Stability against breakup of a trion on a neutral donor with hole mass 12 and electron mass 1

Five point charges move in continuous three-dimensional space, with H = Σ pᵢ²/2mᵢ + Σᵢ<ⱼ qᵢqⱼ/rᵢⱼ and ħ = 1. Particles 1 to 5 have charges +1, +1, −1, −1, −1 and masses ∞, 12, 1, 1, 1. E is the bottom of the spectrum. No exclusion principle is imposed, as if identical particles were bosons or all had different internal states. Labels such as 13 name groups of particles. Is there a bound state, and by how much?

All bounds are rounded outwards (lower ones down, upper ones up), with T and the required −V rounded up. Percentages come from the printed numbers and, except the first trial function's, are rounded down.

By the HVZ theorem the continuum starts at the lowest breakup into two fragments. A trial energy proves binding only against lower bounds on those. A fragment with no attraction counts as 0, and a pair with attraction −g/r and ν = 1/mᵢ + 1/mⱼ has −g²/(2ν). Triples are bounded below by a verified local energy (Barta) or by their pairs, and quadruples by a splitting into triples or by H₂'s clamped-nuclei curve. Upper bounds come from Gaussians or from their own breakups. Rounded outwards:
13, 14, 15: g = 1, ν = 1, energy −0.5
23, 24, 25: g = 1, ν = 13/12, energy [−0.46154, −0.46153]
123, 124, 125: [−0.54731, −0.54573], at least 9.1% below its pair 13
134, 135, 145: [−0.53050, −0.52774], at least 5.5% below its pair 13
234, 235, 245: [−0.48932, −0.48513], at least 5.1% below its pair 23
1234, 1235, 1245: [−1.09600, −1.06222]
1345: [−0.75114, −0.52774]
2345: [−0.69330, −0.48513]

The breakups, up to symmetry, are:
fragments | their charges | energy
1234 + 5 | 0, −1 | [−1.09600, −1.06222]
134 + 25 | −1, 0 | [−0.99204, −0.98927]
234 + 15 | −1, 0 | [−0.98932, −0.98513]
123 + 45 | +1, −2 | [−0.54731, −0.54573]
1345 + 2 | −2, +1 | [−0.75114, −0.52774]
2345 + 1 | −2, +1 | [−0.69330, −0.48513]
345 + 12 | −3, +2 | 0
The lowest is 1234 + 5.

A first trial function is exp(−Σ aᵢⱼrᵢⱼ²), with a₁₃ = a₁₄ = a₁₅ = 0.075, a₂₃ = a₂₄ = a₂₅ = 0.067 and the rest zero. Its kinetic energy is (3/2)Σaν ≈ (3/2)(3 × 0.075 × 1 + 3 × 0.067 × 13/12) ≈ 0.664. Each ⟨1/r⟩ is √(8/(πΩ)), where Ω is the pair's resistance in a network of conductances aᵢⱼ: Ω₁₂ = 9.420, Ω₁₃ = Ω₁₄ = Ω₁₅ = 9.139, Ω₂₃ = Ω₂₄ = Ω₂₅ = 9.670, Ω₃₄ = Ω₃₅ = Ω₄₅ = 14.08. The potential energy is 0.5199 − 3 × 0.5279 − 3 × 0.5132 + 3 × 0.4253 ≈ −1.328. The total, about −0.664, is 39% short of −1.09600.

Sums of such Gaussians, symmetrized and with every aᵢⱼ locally optimized as a random search adds terms, under a growing cap on their widths, give in ball arithmetic the upper bounds U. Margins are relative, and rounded down.
Gaussians | U | margin below −1.09600 | below −1.06222 (no proof) | seconds
1 | −0.915 | −16.6% | −13.9% | 0.04
4 | −1.083 | −1.19% | 1.95% | 0.2
12 | −1.136 | 3.64% | 6.94% | 1.1
35 | −1.14987 | 4.91% | 8.25% | 3.1
100 | −1.15306 | 5.20% | 8.55% | 9.7
300 | −1.15351 | 5.24% | 8.59% | 50

U first passes −1.09600 with 12 Gaussians. The system is bound, by at least 0.0575. A separate splitting of H into triples gives E ≥ −2.1315, so the binding energy is at most 1.07.

In the last trial state (⟨1/r⟩ is rounded so as to raise the energy, and ⟨r⟩ is uncertified):
pairs | qᵢqⱼ | ⟨1/r⟩ | ⟨r⟩ | ⟨r⟩ of the pair alone
12 | +1 | 0.60755 | 1.83 | –
13, 14, 15 | −1 | 0.71035 | 2.19 | 1.50
23, 24, 25 | −1 | 0.67669 | 2.27 | 1.63
34, 35, 45 | +1 | 0.41553 | 3.20 | –
Its potential energy is thus V ≤ −2.3069, and its kinetic energy is found to be T ≤ 0.84403/m₂ + 0.36107/m₃ + 0.36107/m₄ + 0.36107/m₅. For other masses the same state, best dilated, gives E ≤ −V²/(4T). That proves binding if it's below each breakup whose fragments don't have opposite charges, since a 1/r tail binds any that do. For a fragment of three or more, lighter particles keep the lower bound, and ones f times as heavy at worst multiply it by f. For example:
change | T | E ≤ | those breakups ≥ | verdict
m₂ × 0.5 | 1.2239 | −1.0870 | −1.0960 (1234 + 5) | undecided
m₂ × 0.9 | 1.1614 | −1.1455 | −1.0960 (1234 + 5) | bound
m₂ × 1.1 | 1.1472 | −1.1597 | −1.2056 (1234 + 5) | undecided
m₂ × 2 | 1.1184 | −1.1895 | −2.1920 (1234 + 5) | undecided
m₃ × 0.5 | 1.5147 | −0.8783 | −1.0960 (1234 + 5) | undecided
m₃ × 0.9 | 1.1937 | −1.1145 | −1.0960 (1234 + 5) | bound
m₃ × 1.1 | 1.1208 | −1.1870 | −1.2056 (1234 + 5) | undecided
m₃ × 2 | 0.97302 | −1.3673 | −2.1920 (1234 + 5) | undecided
m₃, m₄ and m₅ × 0.5 | 2.2368 | −0.5947 | −1.0960 (1234 + 5) | undecided
m₃, m₄ and m₅ × 0.9 | 1.2740 | −1.0443 | −1.0960 (1234 + 5) | undecided
m₃, m₄ and m₅ × 1.1 | 1.0551 | −1.2609 | −1.2056 (1234 + 5) | bound
m₃, m₄ and m₅ × 2 | 0.61195 | −2.1741 | −2.1920 (1234 + 5) | undecided
At the original masses it's enough that −V ≥ 2.2489 > √(4 × 1.1536 × 1.09600). The repulsions add up to at most 1.855 and can only raise thresholds, so they could all be 3.1% stronger.